Two-dimensional He⁺ at the tip of a wedge: a lower bound from the local energy, built term by term

An electron moves in the xz plane at distance r from a nucleus of charge 2 fixed at the origin. A hard wall confines it to z ≥ −0.5r. E is the ground-state energy. In atomic units
  H = −∇²/2 + V, with V = −2/r.
A large variational calculation gives E ≈ −1.28000 (computed), and the continuum starts at 0. The task is to prove a lower bound without a basis set.

The configurations are |z| ≤ r with z ≥ −0.5r. The lowest state is unique and has no nodes, so it is a function of r and z. With Δ = ∇²,
  |∇r|² = 1, |∇z|² = 1, ∇r·∇z = z/r, Δr = 1/r, Δz = 0.

The local energy of φ = exp(−S) is
  W = Hφ/φ = V + ΔS/2 − |∇S|²/2.
For any state ψ of this form, integration by parts gives ⟨ψ|H − W|ψ⟩ = ∫|∇ψ − ψ∇φ/φ|²/2 ≥ 0, so E ≥ inf W (Barta's inequality). Here S must be finite inside the region. It may have cusps, but no kink across a line, which would add a delta function to W. W is concave in the coefficients of S, so optimizing them is a convex problem with one constraint for each configuration, and only a few constraints are active. Adding a multiple of f to S changes W at the rate Δf/2 − ∇S·∇f. It can raise the best bound by at most its coefficient times the sum of these rates, weighted by the active constraints' Lagrange multipliers. Limits are for ε → 0⁺. Where W diverges, the constraint is that its leading coefficient is not negative, and the rates are those of that coefficient. The rates use the printed coefficients. Multipliers and optimized values are only computed. The multipliers add up to 1, apart from those where W diverges, and negligible ones are left out. “Proved” means that W ≥ the bound, with its denominators cleared, was verified rigorously for all configurations by Bernstein subdivision. Proved bounds are rounded down, and the gaps and their percentages come from the bounds and E as printed.

Start with S = αr + β ln(r) + γ ln(0.5r + z), for which
  W = (α − 4)/(2r) + γ/(4r(0.5r + z)) − (4γ² + 5γ)/(8(0.5r + z)²) − γz/(2r(0.5r + z)²) − (β/r + α + 0.5γ/(0.5r + z))²/2 − γz(β/r + α + 0.5γ/(0.5r + z))/(r(0.5r + z)).
With γ = −0.8, β = 0.08 and α = 1.638, E ≥ −1.343 is proved, which leaves a gap of 0.063 to the computed E.
At the optimum, the active constraints are:
  (1) r = 0.43, z = 0.21 (at 61° to +z): multiplier 0.525
  (2) r = 1/ε, z = 1/ε (far away, along +z): W → −α²/2, multiplier 0.39
  (3) r = 0.9, z = 0.4 (at 64° to +z): multiplier 0.08
  (4) r = 2, z = 1 (at 60° to +z): multiplier 0.005

Each new term comes from a scan of simple ones, with constants sized from the variational wave function. Every candidate in turn is added, with all the coefficients roughly optimized, and one is picked by how much of the gap it closes, with a penalty for a long Δf. The other candidates shown are sampled afterwards, favouring those that gain, but leaving out any that beat it or nearly tie. Pairs of the candidates shown are tried too, though some may be skipped. A pair is kept only if it looks clearly better than those tried that include the term picked and have no tiny coefficient. The search also tries dropping a term that it added earlier, or changing any constant in it. These tries are reported only when they are adopted.

Round 1. About 50 candidates are tried for a term δf, including these:
  f = z³/(0.3 + r)³, Δf = 6z/(0.3 + r)³ − 21z³/(r(0.3 + r)⁴) + 12z³/(0.3 + r)⁵.
  f = ln(2r + z), Δf = −(r + 2z)/(r(2r + z)²).
  f = ln(0.2 + r² − z²), Δf = 2/(0.2 + r² − z²) − 4r²/(0.2 + r² − z²)² + 4z²/(0.2 + r² − z²)².
  f = z/(0.3 + r)², Δf = 6z/(0.3 + r)⁴ − 6z/(r(0.3 + r)³).
  f = z²/r, Δf = 2/r − 3z²/r³.
  f = ln(0.5 + r² − z²), Δf = 2/(0.5 + r² − z²) − 4r²/(0.5 + r² − z²)² + 4z²/(0.5 + r² − z²)².
With all the coefficients optimized again:
  f | rates at (1), (2), (3), (4) | weighted sum | best δ | bound
  z³/(0.3 + r)³ | 1.6, 0, 0.67, 0.21 | 0.89 | 0.0053 | −1.338
  ln(2r + z) | 0.56, 0, −0.78, −0.62 | 0.23 | 0.23 | −1.288
  ln(0.2 + r² − z²) | −1.2, 5, −2.8, −1.7 | 1.1 | no gain (meaning under about 1% of what is left to gain)
  z/(0.3 + r)² | 1.1, 0, 0.46, 0.13 | 0.61 | 0.018 | −1.334
  z²/r | 2.9, −1.6, 1.3, 0.29 | 1.0 | 0.0057 | −1.338
  ln(0.5 + r² − z²) | −0.028, 2, −1.7, −1.5 | 0.62 | no gain
Keep ln(2r + z), so that S = αr + β ln(r) + γ ln(0.5r + z) + δ ln(2r + z).
With δ = 0.23, γ = −0.9499, β = −0.026 and α = 1.605, E ≥ −1.2883 is proved, which leaves a gap of 0.0083.
At the optimum, the active constraints are:
  (1) r = 0.72, z = 0.72 (along +z): multiplier 0.6896
  (2) r = 1.4, z = 0 (at 90° to +z): multiplier 0.17
  (3) r = 0.72, z = 0.01 (at 89° to +z): multiplier 0.14
  (4) r = 0.05, z = 0 (at 90° to +z): multiplier 0.0004
  (5) r = ε, z = ε (at the origin, along +z): ε²W → −β²/2 − βγ − βδ − γ²/2 − γδ − δ²/2 − γ/3 − δ/6, multiplier 0.91
Constraint (1) lies on z = r, where
  W = −(2γ + δ)/(6r²) + (α − 4)/(2r) − (β/r + γ/r + δ/r + α)²/2.

Round 2. About 50 candidates are tried for a term ηf, including these:
  f = z³/r³, Δf = 6z/r³ − 9z³/r⁵.
  f = r/(r + z), Δf = (2r − z)/(r(r + z)²).
  f = z²/r², Δf = 2/r² − 4z²/r⁴.
  f = r², Δf = 4. It makes ε²W → −2η² at r = 1/ε, z = 1/ε, so η = 0.
  f = z/(0.3 + r), Δf = 2z/(0.3 + r)³ − 3z/(r(0.3 + r)²).
  f = z²/(3 + r), Δf = 2/(3 + r) − 5z²/(r(3 + r)²) + 2z²/(3 + r)³.
With all the coefficients optimized again:
  f | rates at (1), (2), (3), (4), (5) | weighted sum | best η | bound
  z³/r³ | −2.9, 0, 0.082, 0, −1.5 | −3.4 | −0.0012 | −1.2855
  r/(r + z) | 0.24, −0.40, −1.4, −310, 0.13 | −0.10 | −0.061 | −1.2831
  z²/r² | −1.9, 0.51, 2.0, 400, −1 | −1.7 | −0.0035 | −1.2842
  z/(0.3 + r) | −0.93, 0.75, 2.3, 100, 0 | −0.15 | no gain
  z²/(3 + r) | −0.050, 0.23, 0.28, 0.33, 0 | 0.044 | no gain
Keep r/(r + z), so that S = αr + β ln(r) + γ ln(0.5r + z) + δ ln(2r + z) + ηr/(r + z).
With η = −0.06, δ = 0.274, γ = −0.99986, β = −0.0226 and α = 1.602, E ≥ −1.2833 is proved, which leaves a gap of 0.0033.
At the optimum, the active constraints are:
  (1) r = 0.72, z = 0.72 (along +z): multiplier 0.58
  (2) r = 0.9, z = 0.09 (at 84° to +z): multiplier 0.42
  (3) r = ε, z = ε (at the origin, along +z): ε²W → −β²/2 − βγ − βδ − γ²/2 − γδ − δ²/2 − γ/3 − δ/6 + η/8, multiplier 0.99
  (4) r = 2, z = ε − 1 (at the wall, at 120° to +z): ε²W → −3γ²/8 − 3γ/8, multiplier 0.24
  (5) r = ε, z = 0.1ε (at the origin, at 84° to +z): the coefficient of 1/ε² in W, multiplier 0.1

Round 3. About 45 candidates are tried for a term ζf, including these:
  f = z²/r.
  f = 1/(0.1 + r − z), Δf = −1/(r(0.1 + r − z)²) + 4/(0.1 + r − z)³ − 4z/(r(0.1 + r − z)³).
  f = z²/r².
  f = z³/r³.
  f = rz, Δf = 3z/r. It makes ε²W → −2ζ² at r = 1/ε, z = 1/ε, so ζ = 0.
  f = ln(3 + z²), Δf = 2/(3 + z²) − 4z²/(3 + z²)².
One more from the sample is left out, because its weighted sum of rates is unreliable.
With all the coefficients optimized again:
  f | rates at (1), (2), (3), (4), (5) | weighted sum | best ζ | bound
  z²/r | −1.26, 1.41, 0, 0, 0 | −0.14 | no gain
  1/(0.1 + r − z) | −69, 4.5, 0, 0, 0 | −38 | −0.0000076 | −1.2829
  z²/r² | −1.9, 1.6, −1, 0, 1.3 | −1.3 | −0.0020 | −1.2812
  z³/r³ | −2.9, 0.42, −1.5, 0, 0.34 | −3.0 | −0.00070 | −1.2816
  ln(3 + z²) | −0.030, 0.42, 0, 0, 0 | 0.16 | no gain
Keep z²/r², so that S = αr + β ln(r) + γ ln(0.5r + z) + δ ln(2r + z) + ηr/(r + z) + ζz²/r².
With ζ = −0.002, η = −0.047, δ = 0.2907, γ = −0.99998, β = −0.04015 and α = 1.60073, E ≥ −1.28117 is proved, which leaves a gap of 0.0012.
The search went further, but those steps are left out, as each gained little or was not proved.

In all, S = 1.60073r − 0.04015 ln(r) − 0.99998 ln(0.5r + z) + 0.2907 ln(2r + z) − 0.047r/(r + z) − 0.002z²/r²
gives E ≥ −1.28117. The gap is 1.9% of the first one, and 0.091% of the binding energy. Optimized, all the terms give −1.28116, and leaving out one that was added earlier would give:
  without ln(2r + z): −1.309
  without r/(r + z): −1.2842